Bosons at fillings 1/2, 1 and 4 of the lowest Landau level, with V₀ = 1, V₂ = 0.3, V₄ = 0.2 and V₆ = 0.3

Spinless bosons on the infinite plane are confined to the lowest Landau level, with ν particles per flux quantum. A pair with relative angular momentum m costs Vₘ, with V₀ = 1, V₂ = 0.3, V₄ = 0.2 and V₆ = 0.3, and all others zero. We bound e, the least energy per particle, in this projected model.

Bounds are rounded outwards: lower ones down, and upper ones (the trial states' energies) up. Gaps and percentages come from the printed numbers.

The guiding centres Rⱼ have a structure factor s = ⟨|Σⱼ exp(ik·Rⱼ)|²⟩/N ≥ 0, averaged over angles and without the mean density's peak. Write x = k² and [f] = ∫s f exp(−x/2) dx. A particle has on average aₘ = 2ν − 2(−1)ᵐ + [Lₘ] ≥ 0 partners of relative angular momentum m, with Laguerre's Lₘ(x). The statistics make aₘ = 0 for odd m. With U = L₀ + 0.3L₂ + 0.2L₄ + 0.3L₆ = 9/5 − (16/5)x + 3x² − (17/15)x³ + (47/240)x⁴ − (3/200)x⁵ + (1/2400)x⁶, e = ½ΣVₘaₘ = 1.8ν − 1.8 + [U]/2. Since s ≥ 0, any W ≤ U has [W] ≤ [U]. A certificate is a W whose moment the constraints bound from below. Interval arithmetic proves each inequality for all x > 0.

ν = 1/2.
W = 0.31L₀ − 0.43L₁ − 0.18L₃ + 0.08L₄ − 0.06L₅ + 0.27L₆ = −0.01 − 0.67x + 3.39x²/2 − 4.94x³/6 + 3.83x⁴/24 − 1.56x⁵/120 + 0.27x⁶/720 ≤ U

x | 0.5 | 1 | 2.1 | 4 | 6.7 | 10 | 14.9
U | 0.820 | 0.648 | 1.046 | 0.947 | 3.964 | 11.47 | 66.88
W | −0.015 | 0.339 | 1.038 | 0.814 | 3.945 | 10.29 | 64.66

So [W] = 2.66 + 0.02ν + 0.31a₀ + 0.08a₄ + 0.27a₆, and e ≥ −0.9 + 1.335 = 0.435.

ν = 1.
W = −0.54L₁ − 0.14L₃ + 0.12L₄ − 0.03L₅ + 0.29L₆ = −0.3 − 1.11x + 4.35x²/2 − 5.84x³/6 + 4.32x⁴/24 − 1.71x⁵/120 + 0.29x⁶/720 ≤ U

x | 0.5 | 1 | 2 | 3.8 | 6.6 | 10 | 14.1
U | 0.820 | 0.648 | 1.013 | 0.975 | 3.709 | 11.47 | 31.08
W | −0.422 | −0.042 | 0.843 | 0.934 | 3.667 | 10.54 | 25.97

So [W] = 2.24 + 0.6ν + 0.12a₄ + 0.29a₆, and e ≥ 1.42.

ν = 4.
W = −0.4L₁ − 0.2L₃ − 0.1L₅ + 0.2L₆ = −0.5 + 0.3x + 1.4x²/2 − 2.8x³/6 + 2.5x⁴/24 − 1.1x⁵/120 + 0.2x⁶/720 ≤ U

x | 0.5 | 1 | 2 | 4 | 6.2 | 10 | 13.4
U | 0.820 | 0.648 | 1.013 | 0.947 | 2.792 | 11.47 | 16.32
W | −0.227 | 0.129 | 0.558 | 0.451 | 2.767 | 8.611 | 12.67

So [W] = 1.8 + ν + 0.2a₆, and e ≥ 5.4 + 2.9 = 8.3.

From above, a condensate with one vortex in each cell of area 2π has e = νΣU(G²) exp(−G²/2), over all reciprocal vectors. The triangular lattice's first shells, of six each, have G² = 4π/√3 times 1, 3 and 4, where U = 5.518, 4646 and 53780. The table sums all shells, unrounded, and its rectangular lattice is the best of 93 shapes tried. Laughlin's 1/p state has aₘ = 0 for m < p, so its energy is at most the largest that the constraints then allow.

State | ν = 1/2 | ν = 1 | ν = 4
triangular vortex lattice | 1.69 | 3.37 | 13.46
square vortex lattice | 1.38 | 2.75 | 10.97
rectangular vortex lattice, sides 1 : √2.5 | 1.33 | 2.65 | 10.60
Laughlin fluid | 1.60 (1/2) | – | –
domains of Laughlin's 1/2 and a vortex lattice | – | 3.03 (lattice at ν = 5/4) | –

Optimized lower bounds follow, first from the pair constraints up to a given m, and last with one group of them left out.

Constraints | ν = 1/2 | ν = 1 | ν = 4 | Time
m ≤ 6 | 0.44 | 1.47 | 8.43 | 0.02 s
m ≤ 7 | 0.44 | 1.47 | 8.43 | 0.02 s
m ≤ 11 | 0.51 | 1.61 | 8.79 | 0.03 s
m ≤ 15 | 0.52 | 1.63 | 8.81 | 0.04 s
m ≤ 19 | 0.52 | 1.63 | 8.83 | 0.05 s
m ≤ 19 without the statistics' zeros | 0 | 0 | 5.39 | –
m ≤ 19 without aₘ ≥ 0 | −0.13 | 1.03 | 7.98 | –

With gaps relative to the best trial energy:
At ν = 1/2, 0.52 ≤ e ≤ 1.33 (61%).
At ν = 1, 1.63 ≤ e ≤ 2.65 (38%).
At ν = 4, 8.83 ≤ e ≤ 10.60 (17%).

The first amplitudes at the relaxations' optima are uncertified, and 0 means under 0.0005.

m | 0 | 2 | 4 | 6
ν = 1/2: aₘ with pair constraints | 0 | 3.49 | 0.04 | 0
in the best trial state | 1.29 | 2.02 | 3.10 | 0.44
ν = 1: aₘ with pair constraints | 0.77 | 6.82 | 2.27 | 0
in the best trial state | 2.59 | 4.04 | 6.20 | 0.87
ν = 4: aₘ with pair constraints | 8.02 | 22.16 | 15.00 | 0
in the best trial state | 10.34 | 16.17 | 24.78 | 3.50